Frustrating spins 1/2 on a tetrahedron with a dangling site on each vertex

All 8 sites have spin s = 1/2. H = Σ J Sᵢ·Sⱼ over 10 bonds:
J = 4 on 1–4, 2–4, 3–4
J = −1 on 1–5, 2–6, 3–7, 4–8
J = x on 1–2, 1–3, 2–3
As x rises from 0, bound the first point x* at which the ground state's total spin changes.

Bounds are rounded outwards (lower ones down, upper ones up), and the intercepts and slopes of the states' lines are rounded up. Percentages come from the printed bounds.

Write H = A + xB. For x ≤ 0, Lieb–Mattis applies to the sublattices {1,2,3,5,6,7} and {4,8}, of spins 6×1/2 = 3 and 2×1/2 = 1, so S = 2. Let E be the lowest energy with S = 2, and F that of the other 4 sectors. Certified diagonalization (<0.1 s) gives, at x = 0:
S | multiplets | energy ≥ | slope ⟨B⟩ ≤
0 | 14 | −5.036 | 0.614
1 | 28 | −5.529 | 0.701
2 | 20 | −5.844 | 0.750
3 | 7 | −5.532 | 0.751
4 | 1 | 1.999 | 0.751

Split B into solvable pieces, with S(…) summing spins:
  0.5 S(1,2,3)² ≥ 0.5×(1/2)×(3/2) = 0.375
Subtract the squares' s(s+1) terms, 1.5×0.75 = 1.125. So B ≥ 0.375 − 1.125 = −0.75. By Weyl, F ≥ −5.532 − 0.75x while E's state at x = 0 gives E ≤ −5.843 + 0.75x, so x* ≥ 0.311/1.5 ≥ 0.207.

E and F are concave, so they lie above their chords and below their states' lines ⟨A⟩ + x⟨B⟩. The spin holds while one of E's lines is under F's chords, and has changed once one of F's lines is under E's chords. A coarse scan first finds the spin changed at x = 1.5, so start there.
x = 1.5: E ≥ −4.719 with line −5.843 + 0.75x, and F ≥ −4.722 (S = 1) with line −4.826 + 0.07x.
  −5.843 + 0.75x minus F's chord is −0.311 at 0 and 0.004 at 1.5, so x* ≥ 1.5×0.311/0.315 ≥ 1.480.
  −4.826 + 0.07x minus E's chord is 1.018 at 0 and −0.002 at 1.5, so x* ≤ 1.5×1.018/1.02 ≤ 1.498.
x = 1.49: E ≥ −4.7264 with line −5.8437 + 0.75x, and F ≥ −4.7225 (S = 1) with line −4.846 + 0.083x.
  [0, 1.49] is safe: at worst, at 1.49, −4.726 < −4.723.
  −5.8437 + 0.75x minus F's chord is −0.0037 at 1.49 and 0.0033 at 1.5, so x* ≥ 1.49 + 0.01×0.0037/0.007 ≥ 1.4952.
  −4.846 + 0.083x minus E's chord is 0.00407 at 1.49 and −0.0025 at 1.5, so x* ≤ 1.49 + 0.01×0.00407/0.00657 ≤ 1.4962.

So 1.4952 ≤ x* ≤ 1.4962. The width is 0.067% of the lower end, and Weyl's bound reached 14% of that end. To first order in x, S = 0 would cross at (−5.036 + 5.844)/(0.75 − 0.614) ≈ 5.94. Classical spins start to cant near 1.33. Further diagonalization finds a ground state with S = 1 at x = 1.5; S = 0 at x = 2, 3, 5 and 10.